Closed-form bounds for a 14-site piece of the square lattice in the Hubbard model

The sites, with one orbital each, lie on a square grid:

 1   2   3       4   5
     6   7   8   9  10
        11  12
        13  14

The 17 nearest-neighbour bonds are 1–2–3, 4–5, 6–7–8–9–10, 11–12, 13–14, 2–6, 3–7, 4–9, 5–10, 7–11, 8–12, 11–13 and 12–14. The Hamiltonian is H = −t Σ hᵢⱼ + U Σ nᵢ↑nᵢ↓, where hᵢⱼ = Σσ (c†ᵢσ cⱼσ + h.c.) hops along a bond. Here t = 1 and U = 2.4, so energies are in units of t.

We bracket E₀, the lowest energy of this finite lattice model with 14 electrons, from the bond graph and its spectrum. Working figures are rounded, while bounds come from interval arithmetic.

Bounds are rounded outwards (lower ones down, upper ones up), and working figures to the nearest. Gaps and percentages come from the printed bounds, and a percentage after “at least” is rounded down.

The graph is bipartite, with the eight sites 1, 3, 4, 6, 8, 10, 11 and 14 on one sublattice and six on the other, so by Lieb's theorem the ground state has spin 1. Its adjacency matrix A has four zero eigenvalues, and the others are ±x, where y = x² solves y⁵ − 17y⁴ + 100y³ − 243y² + 219y − 56 = 0. So x = 2.7228, 2.0884, 1.9198, 1.0579 and 0.6480. Dropping the repulsion gives E₀ ≥ −2Σx ≥ −16.874.

Langer and Mattis's bound splits H − 8.4 by spin, into two copies of Tσ + 0.6Σsᵢ(nᵢσ − ½), where Tσ is one spin's hopping and sᵢ = 2nᵢ,−σ − 1 = ±1 is conserved. With s the diagonal matrix of those signs, each is at least −½tr√(A² + 0.36 − 0.6(As + sA)). Changing sign on one sublattice reverses only the last term, so by concavity it can be dropped:
E₀ ≥ 8.4 − tr√(A² + 0.36) ≈ 8.4 − 2(2.7881 + 2.1729 + 2.0114 + 1.2162 + 0.8831) − 4×0.6 = −12.1434, and the certified bound is E₀ ≥ −12.144.

Counting closed walks avoids the eigenvalues. From tr A² = 34, Jensen's inequality gives E₀ ≥ 8.4 − 14√(17/7 + 0.36) ≥ −14.979. The graph has 17 bonds, 28 two-bond paths, 45 three-bond paths, nine three-armed stars, four 4-cycles, 11 tailed 4-cycles and one 6-cycle, so tr A⁴ = 2×17 + 4×28 + 8×4 = 178 and tr A⁶ = 2×17 + 12×28 + 6×45 + 12×9 + 48×4 + 12×11 + 12×1 = 1084. The Gauss rule with these moments of y = x² has nodes at the roots of 334y² − 2281y + 1293, 0.62384 and 6.20550, with weights 9.47335 and 4.52665. It can only overestimate √(y + 0.36), whose fourth derivative is negative, so E₀ ≥ −12.596, which recovers 84% of the 2.835 that Jensen lost.

For upper bounds, let the two spins fill the negative levels of −A with opposite staggered potentials ±Δ. At Δ = 0.7, with ω = √(x² + Δ²), each eigenvalue ±x contributes −x²/ω to the hopping energy and Δ/ω to the total staggered moment.

x | eigenvalues | ω | x²/ω | Δ/ω
2.7228 | 2 | 2.811 | 2.637 | 0.249
2.0884 | 2 | 2.203 | 1.980 | 0.318
1.9198 | 2 | 2.043 | 1.804 | 0.343
1.0579 | 2 | 1.269 | 0.882 | 0.552
0.6480 | 2 | 0.954 | 0.440 | 0.734
0.0000 | 4 | 0.700 | 0.000 | 1.000

The hopping energy is −15.486, and the moment per site is m = 0.5994. Each site's double occupancy is (1 − mᵢ²)/4, and uneven moments only lower the total, so this spin-density wave's repulsion is at most 8.4(1 − m²) ≈ 5.382, and E₀ ≤ −10.103. A self-consistent unrestricted determinant reaches −10.183, with |n↑ − n↓| = 0.72 (3, 6), 0.71 (1), 0.69 (4, 10), 0.63 (5), 0.61 (14), 0.60 (13), 0.58 (11), 0.56 (12), 0.52 (9), 0.44 (8), 0.43 (2) and 0.41 (7) on the sites in brackets.

A product of singlets puts the two-electron ground state on 2–6, 4–9, 5–10, 7–8, 11–13 and 12–14 (1.2 − √5.44 = −1.1324 each), and leaves one electron on each of sites 1 and 3. The other 11 bonds average to zero, so E₀ ≤ −6.794.

With the unrestricted determinant, −12.144 ≤ E₀ ≤ −10.183, a gap of 19% of that state's binding energy from separate sites. A matrix-product state of bond dimension 200 reaches −10.897, so at least 36% of that gap is on the upper side. Redoing the closed-form constructions at other U gives:

U | E₀ ≥ | ≤ spin-density wave | ≤ product of singlets | gap to the best of these
0.5 | −15.684 | −15.288 | −10.593 | 2.6%
1 | −14.611 | −13.766 | −9.369 | 6.1%
2 | −12.777 | −11.032 | −7.416 | 16%
4 | −10.057 | −7.306 | −4.970 | 38%
8 | −6.815 | −4.074 | −2.832 | 67%
16 | −3.956 | −2.101 | −1.477 | 88%